Ground-state bootstrap of coupled anharmonic modes

On the whole of ℝ³, with ħ = 1, H = ½(p_x² + p_y² + p_z²) + V and
  V = −x² + x⁴ + 0.5y⁴ + 2z² + z⁴ − x²y² − 0.1xz.
Bound the ground energy E₀ on both sides.

Bounds, including derived ones, are rounded outwards (lower ones down, upper ones up). Widths, growth factors and percentages come from the printed numbers.

The ground state is invariant under y → −y and (x, z) → (−x, −z). The partial derivatives of V are
  V_x = 4x³ − 2xy² − 2x − 0.1z
  V_y = −2x²y + 2y³
  V_z = 4z³ − 0.1x + 4z
Stationarity, ⟨[H, O]⟩ = 0, gives
  O = xp_x: ⟨p_x²⟩ = 4⟨x⁴⟩ − 2⟨x²y²⟩ − 2⟨x²⟩ − 0.1⟨xz⟩
  O = yp_y: ⟨p_y²⟩ = −2⟨x²y²⟩ + 2⟨y⁴⟩
  O = zp_z: ⟨p_z²⟩ = 4⟨z⁴⟩ − 0.1⟨xz⟩ + 4⟨z²⟩
  O = xp_z − zp_x: −4⟨x³z⟩ + 2⟨xy²z⟩ + 4⟨xz³⟩ − 0.1⟨x²⟩ + 6⟨xz⟩ + 0.1⟨z²⟩ = 0
So E₀ = ⟨ε⟩, with ε = 3x⁴ − 3x²y² + 1.5y⁴ + 3z⁴ − 2x² − 0.2xz + 4z².

Every state has ⟨O†O⟩ ≥ 0, and the ground state also has ⟨O†[H, O]⟩ ≥ 0, as O cannot lower its energy. For O = ∂_x + W, with a polynomial W, these are ⟨P⟩ ≥ 0 and ⟨N⟩ ≥ 0, where
  P = xV_x + W² − W_x, N = ½V_xx − 2WV_x + 0.5|∇W|², and likewise in the other variables.

From below:
  O = ∂_x + 0.4x: P₁ = 4x⁴ − 2x²y² − 1.84x² − 0.1xz − 0.4
  O = ∂_y + 0.4y: P₂ = −2x²y² + 2y⁴ + 0.16y² − 0.4
  O = ∂_z + 2.2z: P₃ = 4z⁴ − 0.1xz + 8.84z² − 2.2
  ε − 0.5P₁ − 0.5P₂ − 0.5P₃ = x⁴ − x²y² + 0.5y⁴ + z⁴ − 1.08x² − 0.1xz − 0.08y² − 0.42z² + 1.5
This equals 0.7 + vᵀGv, where the positive pivots of G's Gaussian elimination show that it is a sum of squares:
  v = (z², y², xz, x², 1), G = [1, 0, 0, −0.05, −0.21; 0, 0.5, 0, −0.5, −0.04; 0, 0, 0.1, 0, −0.05; −0.05, −0.5, 0, 1, −0.54; −0.21, −0.04, −0.05, −0.54, 0.8], pivots ≈ 1.0, 0.50, 0.10, 0.50, 0.027
Hence E₀ ≥ 0.7.

From above:
  O = ∂_x + 4x: N₄ = −32x⁴ + 16x²y² + 22x² + 0.8xz − y² + 7
  O = ∂_y + 3.1y: N₅ = 12.4x²y² − 12.4y⁴ − x² + 3y² + 4.805
  O = ∂_z + 2.7z: N₆ = −21.6z⁴ + 0.54xz − 15.6z² + 5.645
  −ε − 0.099N₄ − 0.14N₅ − 0.21N₆ = 0.168x⁴ − 0.32x²y² + 0.236y⁴ + 1.536z⁴ − 0.038x² + 0.0074xz − 0.321y² − 0.724z² − 2.55115
This equals −3.07 + vᵀGv:
  v = (z², y², xz, x², 1), G = [1.536, 0, 0, −0.005, −0.362; 0, 0.236, 0, −0.16, −0.1605; 0, 0, 0.01, 0, 0.0037; −0.005, −0.16, 0, 0.168, −0.019; −0.362, −0.1605, 0.0037, −0.019, 0.51885], pivots ≈ 1.5, 0.24, 0.010, 0.060, 0.043
Hence E₀ ≤ 3.07.

Give weight 1 to x, y and z and weight 2 to each momentum. Both conditions, for all O up to a total weight, and stationarity, for products of two such O, form a semidefinite program in the moments. Its least and greatest ⟨H⟩ bound E₀, and its duals are checked exactly. The width between the bounds is relative to the zero-point energy, E₀ − min V ≈ 2.33.

constraints | free moments | lower | upper | width | seconds
⟨V⟩ with position moments only | 13 | −0.5013 | none | — | 0.04
weight 2, without ⟨O†[H, O]⟩ ≥ 0 | 12 | 0.77 | none | — | 0.05
weight 2 (13 operators) | 12 | 0.77 | 3.00 | 0.96 | 0.08
weight 3 (32 operators) | 32 | 1.803 | 2.09 | 0.12 | 0.2
weight 4 (71 operators) | 65 | 1.82645 | 1.853 | 0.011 | 1
weight 5 (140 operators) | 129 | 1.827107 | 1.82736 | 1.1×10⁻⁴ | 9
weight 6 (259 operators) | 225 | 1.82712155 | 1.8271239 | 1.0×10⁻⁶ | 83

Trial states give E₀ ≤ 1.847 (Hartree product) and E₀ ≤ 1.82712203 (24 oscillator states a variable). The bootstrap's upper bound passes the first at weight 5.

With constraints left out at weight 4, each bound's distance from the opposite end of the best interval, [1.82712155, 1.82712203], grows by the factor in brackets:

restriction | lower | upper
no product of two momenta | 1.8234 (×5.5) | 1.865 (×1.5)
no O above weight 2 mixes variables | 1.804 (×34) | 2.00 (×6.7)
⟨O†[H, O]⟩ ≥ 0 only to weight 3, stationarity kept | 1.803 (×36) | 2.09 (×10)
⟨O†O⟩ only to weight 3 | 1.806 (×31) | 2.01 (×7.1)
no O of weight 4 acts on z | 1.82621 (×1.4) | 1.857 (×1.2)

The same constraints bound other means. The further columns are uncertified.

mean of | certified at weight 4 | a loose optimum at weight 2, without ⟨O†[H, O]⟩ ≥ 0 | Hartree product state
x² | [0.451, 0.480] | 1.172 | 0.45
y² | [0.452, 0.469] | 1.25 | 0.44
z² | [0.19987, 0.19992] | 0.23 | 0.20
x²y² | [0.248, 0.276] | 1.47 | 0.20
y²z² | [0.0903, 0.0938] | 0.28 | 0.088
xz | [0.00501, 0.00555] | 0.020 | 0 within 10⁻⁴
x⁴ | [0.508, 0.546] | 1.373 | 0.48
p_x² | [0.631, 0.678] | 0.21 | 0.64

The loose optimum has ⟨x⁴⟩/⟨x²⟩² = 1.00, as if |x| took a single value, while the true ratio is in [2.20, 2.69]. O = x + 0.02z − 0.12x³ + 0.1xy² has zero mean, ⟨O[H, O]⟩ ≤ 0.4148 and ⟨O²⟩ ≥ 0.3872, so E₁ − E₀ ≤ 1.072 (diagonalization gives 1.010). A Gaussian with variances 0.38, 0.39 and 0.2 gives E₀ ≤ 1.928, above the best upper bound by 4.3% of the zero-point energy.